Coupled CH₃ and CD₃ tops in 3,4-dimethylfuran

In 3,4-dimethylfuran (SMILES Cc1cocc1C), top 1 is a CH₃ on C and top 2 a CD₃ on C. Let φᵢ be top i's angle from the potential's minimum, right-handed about the bond that points out to it. With pᵢ = −i∂/∂φᵢ, yᵢ = 1 − cos 3φᵢ and sᵢ = sin 3φᵢ, the model on the torus is, in cm⁻¹,

H = 5.41p₁² + 2.77p₂² + 0.07p₁p₂ + 206y₁ + 206y₂ + 18y₁y₂ − 4s₁s₂.

The potential was fitted to MP2/def2-TZVP energies of relaxed structures (rms error 5 cm⁻¹), and the kinetic terms come from the moments of inertia; the rounded numbers define H. Each pᵢ is conserved modulo 3. Let E(σ₁,σ₂) be the lowest level with pᵢ ≡ σᵢ, and bound E(0,0), E(1,0), E(0,1), E(1,1) and E(1,−1) well enough to order them. All claims are about this model, not about experiment.

Bounds, including derived ones and the separated tops' levels, are rounded outwards (lower ones down, upper ones up), unless marked ≈. The percentage comes from the printed numbers.

First separate the tops, using 0.07p₁p₂ ≥ −0.035(p₁² + p₂²), 18y₁y₂ ≥ 0 and −4s₁s₂ ≥ −2(s₁² + s₂²). Then H ≥ h₁ + h₂, with h₁ = 5.375p₁² + 206y₁ − 2s₁² and h₂ = 2.735p₂² + 206y₂ − 2s₂². Plane waves with a bounded tail give their two lowest levels from below: h₁ has 66.881 and 194.056 for σ = 0, and 66.89 and 193.732 for σ = ±1; h₂ has 48.355 and 141.808 for σ = 0, and 48.355 and 141.804 for σ = ±1. The sum of the two tops' lowest levels bounds a sector's lowest level. The smaller sum with one top excited, β, bounds its next level.

sector | separable bound | β
(0,0) | 115.236 | 208.689
(1,0) | 115.245 | 208.698
(0,1) | 115.236 | 208.685
(1,1) | 115.245 | 208.694
(1,−1) | 115.245 | 208.694

Against the upper bound E(0,0) ≤ 117.047974 found below, this is 1.81 too low (1.5% of E(0,0), in 400 ms), whereas the product state closest to the last Ritz vector below gives E(0,0) ≤ 117.0578, 0.0098 higher. Switching on one coupling at a time (uncertified), 0.07p₁p₂ moves the level by −0.0011 and leaves a slack of 0.51; 18y₁y₂ moves the level by 0.38 and leaves a slack of 0.38; −4s₁s₂ moves the level by −0.0038 and leaves a slack of 0.93.

In waves with pᵢ = σᵢ + 3kᵢ, the diagonal is the kinetic energy plus 430, and the elements for a step in (p₁, p₂) are −112 for ±(3, 0), −112 for ±(0, 3), 5.5 for ±(3, 3) and 3.5 for ±(3, −3). Keep |kᵢ| ≤ M. The Ritz vector's mean and variance, evaluated exactly, go into Temple's inequality with β. In the table it first beats the separable bound at M = 3, where it is 117.223 − 97.347/(208.689 − 117.223) ≈ 116.16 for E(0,0). Differences between sectors are taken before the levels' bounds are rounded.

M | E(0,0) | E(1,0) − E(0,0) | E(0,1) − E(0,0) | E(1,1) − E(1,−1) | time
1 | [−32, 157] | [−201, 192] | [−195, 191] | [−214, 214] | 7 ms
2 | [105, 121] | [−17, 17] | [−17, 17] | [−19, 19] | 20 ms
3 | [116.1, 117.3] | [−1.2, 1.1] | [−1.4, 1.2] | [−1.6, 1.6] | 30 ms
4 | [117.015, 117.053] | [−0.032, 0.047] | [−0.059, 0.041] | [−0.07, 0.07] | 50 ms
5 | [117.04736, 117.04804] | [0.0082, 0.0096] | [−0.0013, 0.0009] | [−0.0015, 0.0015] | 80 ms
6 | [117.047967, 117.047974] | [0.008923, 0.008937] | [5.5×10⁻⁵, 8.0×10⁻⁵] | [−1.7×10⁻⁵, 1.7×10⁻⁵] | 100 ms
7 | [117.047973, 117.047974] | [0.0089296, 0.0089298] | [7.175×10⁻⁵, 7.192×10⁻⁵] | [−1.2×10⁻⁷, 1.2×10⁻⁷] | 200 ms
8 | [117.047973, 117.047974] | [0.0089296, 0.0089297] | [7.1868×10⁻⁵, 7.1869×10⁻⁵] | [1.03×10⁻⁹, 2.00×10⁻⁹] | 300 ms
9 | [117.047973, 117.047974] | [0.0089296, 0.0089297] | [7.1868×10⁻⁵, 7.1869×10⁻⁵] | [1.5136×10⁻⁹, 1.5163×10⁻⁹] | 300 ms
10 | [117.047973, 117.047974] | [0.0089296, 0.0089297] | [7.1868×10⁻⁵, 7.1869×10⁻⁵] | [1.5149×10⁻⁹, 1.5150×10⁻⁹] | 500 ms

The sign of E(1,0) − E(0,0) is fixed at M = 5, the sign of E(0,1) − E(0,0) is fixed at M = 6 and the sign of E(1,1) − E(1,−1) is fixed at M = 8. The last row's bounds also put E(1,0) − E(0,1) in [0.0088578, 0.0088579] and E(1,−1) − E(1,0) in [7.1875×10⁻⁵, 7.1876×10⁻⁵], so the order in 3,4-dimethylfuran is E(0,0) < E(0,1) < E(1,0) < E(1,−1) < E(1,1). The splitting E(1,0) − E(0,0) is 267.70 to 267.71 MHz. For independent tops the splittings would add; here the mean of E(1,±1) departs from that by an amount in [7.86×10⁻⁹, 7.87×10⁻⁹]. Alone, and uncertified, 0.07p₁p₂ would make E(1,1) − E(1,−1) equal to 2.6×10⁻⁹, and −4s₁s₂ to 1.3×10⁻¹³.

Gaps and ratios use the printed bounds unless stated. Intermediate decimals and uncertified values are each rounded from full precision. The conclusions use the row M = 10.